Sturmian bounds for H₅⁴⁺ as a piece of the simple cubic lattice

Nuclei 1–5, each of charge 1, are fixed at (0,0,0), (0,1,0), (1,0,0), (1,1,0) and (1,1,1), in units of 2.5. An electron in ℝ³, at distances r₁, …, r₅ from them, has H = −½Δ − 1/r₁ − … − 1/r₅ in atomic units. We enclose its ground energy E.

Bounds are rounded outwards (lower ones down, upper ones up), and the ratios Mv/v up for E's lower bound and down for its upper one. Gaps and percentages of −E come from the printed bounds.

The point group Cs makes the sites within {2,3} equivalent. The table gives the distances Rᵢⱼ, the potential of the other charges Zⱼ, and ⟨H⟩ (rounded up) in each nucleus's own 1s orbital. Distances, overlaps and matrices are shown rounded, but used unrounded.
site | to 1 | to 2 | to 3 | to 4 | to 5 | Σ Zⱼ/Rᵢⱼ | 1s energy
1 | 0 | 2.5 | 2.5 | 3.54 | 4.33 | 1.31 | −1.79
2 | 2.5 | 0 | 3.54 | 2.5 | 3.54 | 1.37 | −1.84
4 | 3.54 | 2.5 | 2.5 | 0 | 2.5 | 1.48 | −1.95
5 | 4.33 | 3.54 | 3.54 | 2.5 | 0 | 1.20 | −1.68
Site 4 gives E ≤ −1.95, and merging all 5 units of charge gives E ≥ −12.5.

In the inner product of −½Δ + k²/2, k/rᵢ = Σₙ Pᵢₙ/n, where Pᵢₙ projects on the n² Sturmians of shell n about site i (hydrogen orbitals, all with exponent k). So H ≥ −k²/2 exactly when K = Σ ZᵢPᵢₙ/n is at most k (Birman–Schwinger). Past shell N, replacing 1/n by 1/(N+1) raises K and gives a lower bound on E, while replacing it by 0 gives an upper bound. As Σₙ Pᵢₙ = 1, either leaves a finite matrix.

For N = 1, K ≤ 2.5 + ½Σ ZᵢPᵢ₁, and that sum's nonzero eigenvalues are those of Mᵢⱼ = S(Rᵢⱼ)Zⱼ, with the overlap S(R) = (1+kR)e^(−kR). For a positive v, the top one lies between the least and greatest (Mv)ᵢ/vᵢ (Collatz–Wielandt). At k = 3.05, S(2.5) = 0.0042 and the rest are under 0.0005. With v = 1 the greatest ratio is 1.013. So K ≤ 2.5 + 1.013/2 ≤ 3.05, and E ≥ −4.65125.
For the upper bound, K ≥ Σ ZᵢPᵢ₁. At k = 1.35, S(2.5) = 0.150, S(3.54) = 0.049 and S(4.33) = 0.020. Here are M, with its columns summed over equivalent sites, and a v:
M | 1 | 2,3 | 4 | 5 | v | Mv/v
1 | 1 | 0.299 | 0.049 | 0.020 | 2 | 1.358
2 | 0.150 | 1.049 | 0.150 | 0.049 | 2 | 1.372
4 | 0.049 | 0.299 | 1 | 0.150 | 2 | 1.423
5 | 0.020 | 0.098 | 0.150 | 1 | 1 | 1.534
So K reaches 1.358 ≥ 1.35, and E ≤ −0.91125.

More shells, with k tuned, give these bounds in interval arithmetic. Only functions invariant under Cs are needed, as the ground state is positive.
N | functions | tail 5/(N+1) | lower | upper | gap/(−E) | time
1 | 4 | 5/2 | −4.52 | −0.94 | 166% | 20 ms
2 | 17 | 5/3 | −2.82 | −1.37 | 67% | 20 ms
3 | 44 | 5/4 | −2.32 | −1.80 | 24% | 20 ms
4 | 90 | 1 | −2.22 | −2.04 | 8.3% | 20 ms
6 | 259 | 5/7 | −2.179 | −2.142 | 1.7% | 60 ms
8 | 564 | 5/9 | −2.171 | −2.154 | 0.79% | 0.3 s
12 | 1742 | 5/13 | −2.1668 | −2.1618 | 0.23% | 4.6 s
From N = 8 to 12 the gap falls like N^−3.0. The upper bound passes site 4's −1.95 by N = 4. An uncertified Ritz calculation in 251 Gaussians gives −2.1648.

A cut only misprices the weight beyond it. Here, uncertified, are the N = 12 trial state's weights ⟨Pᵢₙ⟩ in percent, the Gaussians' ⟨1/rᵢ⟩ = −∂E/∂Zᵢ, and the same derivative of the N = 2 lower bound.
site | n=1 | 2 | 3 | 4 | 5 | 6 | n>6 | ⟨1/rᵢ⟩ | at N=2
1 | 9.0 | 16.4 | 27.3 | 26.8 | 12.1 | 3.2 | 5.2 | 0.463 | 0.996
2 | 14.3 | 22.0 | 29.8 | 22.6 | 6.4 | 1.3 | 3.6 | 0.543 | 1.04
4 | 28.5 | 29.6 | 23.8 | 11.6 | 3.4 | 1.0 | 2.1 | 0.702 | 1.20
5 | 4.1 | 10.7 | 25.7 | 33.2 | 17.2 | 3.4 | 5.7 | 0.392 | 0.841
So ⟨−½Δ⟩ ≈ −2.165 + 0.463 + 2×0.543 + 0.702 + 0.392 ≈ 0.48. Cutting only some sites from 8 shells to 2 drops the lower bound from −2.171 to −2.312 for {2,3} (6.5% of −E), −2.285 for {5} (5.3%), −2.270 for {1} (4.6%) and −2.212 for {4} (1.9%).

Taking one nucleus away, with the others fixed, releases its repulsion less the rise in E:
removed | N | new E | repulsion lost | net energy released
1 | 15 | [−1.7947, −1.7923] | [1.3137, 1.3138] | [0.9392, 0.9467]
2 | 11 | [−1.7442, −1.7380] | [1.3656, 1.3657] | [0.936, 0.949]
4 | 11 | [−1.6799, −1.6728] | [1.4828, 1.4829] | [0.988, 1.001]
5 | 16 | [−1.8247, −1.8227] | [1.1966, 1.1967] | [0.8525, 0.8596]
Losing nucleus 4 provably releases most among these.